Choosing moments to bound the energy of isobenzofuran in the Pariser–Parr–Pople model

The molecule is C₈H₆O, with the SMILES c1ccc2cocc2c1. Its nine heavy atoms, numbered in that order, have one π orbital each, and the 10 bonds are 1–2–…–9, 1–9 and 4–8. The Hamiltonian is H = −t Σ hᵢⱼ + Σ εᵢnᵢ + U Σ nᵢ↑nᵢ↓ + Σ Vᵢⱼ(nᵢ − zᵢ)(nⱼ − zⱼ), where hᵢⱼ = Σσ (c†ᵢσ cⱼσ + h.c.) hops along a bond. Here t = 2.4 eV and U = 8 eV. The site energy εᵢ is −10 eV on oxygen 6, and 0 elsewhere. The core charge zᵢ is 2 on atom 6, and 1 elsewhere. The geometry is idealized as flat, with bonds of 1.4 Å and regular rings. The last sum has each pair of atoms once. At r Å apart, Vᵢⱼ is the screened form U/(2√(1 + 0.6117r²)) rounded to 0.01 eV, which at the shortest distances gives 2.70 eV at 1.40 Å, 1.97 eV at 2.265 Å and 1.87 eV at 2.42 Å.

E₀ is the lowest energy of this finite lattice model with 10 π electrons. Which of 11 families of constraints raise a lower bound on it most?

Bounds are rounded outwards (lower ones down, upper ones up), and in the table of candidates, shares between 1.5% and 2% are rounded down. Unless stated otherwise, gaps and percentages come from the printed numbers.

The Hückel levels are −11.108, −5.106, −2.932, −2.864, −0.708, 1.272, 3.074, 3.108 and 5.264 eV, so 10 free electrons close a shell below a gap of 1.980 eV, at a total of −45.44 eV. With the interaction, the best determinant found, which breaks spin symmetry with |n↑ − n↓| up to 0.49, gives E₀ ≤ −27.57282 eV, and a Lanczos vector of spin 0 over 15,876 determinants gives E₀ ≤ −29.20797 eV. Their difference, 1.63515 eV, serves as the correlation energy.

A ground state makes the matrix ⟨A†B⟩ positive semidefinite for A, B in any list of operators, and has ⟨A†(Σnᵢ − 10)⟩ = 0, so the least ⟨H⟩ under these conditions is a lower bound. The first list has 1, cᵢσ, nᵢ, nᵢ↑nᵢ↓, cᵢ↑cᵢ↓, the spins Sᵢ and their adjoints. Averaging over spin rotations and the symmetry (1↔2, 3↔9, 4↔8, 5↔7) leaves 146 unknown moments, and the bound is −37.91657 eV. No state has the optimal moments found. They make atom 1 empty, single and double with probabilities p₀ = 0.000, p₁ = 0.992 and p₂ = 0.008, for which Cauchy–Schwarz limits √(⟨h₁₂⟩² + ⟨h₁₉⟩²) to √(8p₁)(√p₀ + √p₂) = 0.25, yet they have √(1.132² + 1.513²) = 1.89.

At atom 4 the equations of motion are
  [c₄↑, H] = −2.4c₃↑ − 2.4c₅↑ − 2.4c₈↑ + 8n₄↓c₄↑ + φc₄↑,
  [n₄↓c₄↑, H] = 8n₄↓c₄↑ + φn₄↓c₄↑ − 2.4(n₄↓c₃↑ − S⁻₄c₃↓ + c†₃↓c₄↑c₄↓) − 2.4(n₄↓c₅↑ − S⁻₄c₅↓ + c†₅↓c₄↑c₄↓) − 2.4(n₄↓c₈↑ − S⁻₄c₈↓ + c†₈↓c₄↑c₄↓),
where φ = 2.7(n₃ − 1) + 2.7(n₅ − 1) + 2.7(n₈ − 1) + 1.97(n₆ − 2) + … is the potential of the other atoms.
They suggest some of these 11 candidates, each taken together with adjoints, spin-rotated images and i ↔ j:
- Hubbard operators: nᵢ↓cᵢ↑ on the 9 atoms
- bond hops: c†ᵢσ cⱼσ′ on the 10 bonds
- bond pairs: cᵢσ cⱼσ′ on the 10 bonds
- spin-dressed electrons: Sᶻᵢcⱼ↑ + S⁻ᵢcⱼ↓ on the 10 bonds
- charge-dressed electrons: nᵢcⱼ↑ on the 10 bonds
- pair-dressed holes: c†ⱼ↓cᵢ↑cᵢ↓ on the 10 bonds
- spin-3/2 operators: S⁺ᵢcⱼ↓ on the 10 bonds
- electron triples: cᵢ↑cᵢ↓cⱼ↑ on the 10 bonds
- distant spin dressings: Sᶻᵢcₖ↑ + S⁻ᵢcₖ↓ on the 13 pairs i, k two bonds apart
- distant charge dressings: nᵢcₖ↑ on the 13 pairs i, k two bonds apart
- two-site density matrices: ρ ⪰ 0 on the 10 bonds

Each round tries every candidate left. The table gives the share of the remaining gap that it closes, and the best is kept. A row ends when its family is kept. We stop after six rounds. Figures for sets whose bounds aren't printed use unrounded values.

candidate | round 1 | round 2 | round 3 | round 4 | round 5 | round 6
Hubbard operators | 78% | 36%
bond hops | 79%
bond pairs | 40% | 22% | 4% | 14% | 2% | 0.1%
spin-dressed electrons | 0% | 31% | 43%
charge-dressed electrons | 48% | 6% | 28% | 34%
pair-dressed holes | 39% | 5% | 16% | 21% | 21% | 26%
spin-3/2 operators | 0% | 7% | <0.1% | 0.2% | <0.1% | 0.1%
electron triples | <0.1% | 16% | 1.5% | 3% | 0% | 0%
distant spin dressings | 0% | 4% | 22% | 17% | 26% | 44%
distant charge dressings | 6% | 1% | 11% | 16% | 27%
two-site density matrices | 26% | 1% | 2% | 9% | 1% | 0.2%

round | added | moments | largest block | seconds for the kept set | E₀ ≥ | gap/correlation energy
1 | bond hops | 357 | 20 | 0.4 | −31.07501 | 114%
2 | Hubbard operators | 403 | 20 | 0.4 | −30.40321 | 73%
3 | spin-dressed electrons | 611 | 20 | 0.7 | −29.88467 | 41%
4 | charge-dressed electrons | 953 | 30 | 2.4 | −29.65794 | 28%
5 | distant charge dressings | 1501 | 43 | 6.5 | −29.53548 | 20%
6 | distant spin dressings | 2177 | 56 | 20 | −29.39131 | 11%

The spin-dressed electrons work together with the bond hops: they raise the bound by under 0.001 eV in round 1, but by 0.580 eV in round 2. Once the bond hops are in, the gain from Hubbard operators falls from 6.784 eV to 0.67180 eV. Leaving one family out of the final set multiplies its gap by 1.02 (bond hops), 4.2 (Hubbard operators), 2.6 (spin-dressed electrons), 2.4 (charge-dressed electrons), 1.81 (distant charge dressings) and 1.79 (distant spin dressings).

Here are some uncertified moments of the optima found, beside the symmetry-averaged trial state's. Some spin correlations are left out.

moment | round 1 | round 2 | round 6 | trial state
⟨n₁⟩ | 1.024 | 1.019 | 1.015 | 1.014
⟨n₃⟩ | 1.025 | 1.020 | 1.010 | 1.008
⟨n₄⟩ | 1.042 | 1.042 | 1.044 | 1.046
⟨n₅⟩ | 1.036 | 1.040 | 1.050 | 1.051
⟨n₆⟩ | 1.746 | 1.760 | 1.760 | 1.760
⟨n₁↑n₁↓⟩ | 0.157 | 0.156 | 0.170 | 0.175
⟨n₃↑n₃↓⟩ | 0.152 | 0.147 | 0.163 | 0.167
⟨n₄↑n₄↓⟩ | 0.175 | 0.193 | 0.207 | 0.214
⟨n₅↑n₅↓⟩ | 0.148 | 0.142 | 0.177 | 0.183
⟨n₆↑n₆↓⟩ | 0.754 | 0.767 | 0.768 | 0.770
⟨h₁₂⟩ | 1.163 | 1.125 | 1.044 | 1.025
⟨h₁₉⟩ | 1.294 | 1.306 | 1.385 | 1.419
⟨h₃₄⟩ | 1.077 | 1.007 | 0.943 | 0.913
⟨h₄₅⟩ | 1.232 | 1.219 | 1.255 | 1.275
⟨h₄₈⟩ | 1.014 | 0.926 | 0.902 | 0.919
⟨h₅₆⟩ | 0.841 | 0.788 | 0.793 | 0.797
⟨S₁·S₂⟩ | – | – | −0.193 | −0.176
⟨S₁·S₉⟩ | – | – | −0.334 | −0.339
⟨S₃·S₄⟩ | – | – | −0.149 | −0.133
⟨S₄·S₅⟩ | – | – | −0.261 | −0.263
⟨S₄·S₈⟩ | – | – | −0.120 | −0.125
⟨S₅·S₆⟩ | – | – | −0.070 | −0.071

With the multipliers checked in interval arithmetic, the families kept give −29.39131 ≤ E₀ ≤ −29.20797 eV.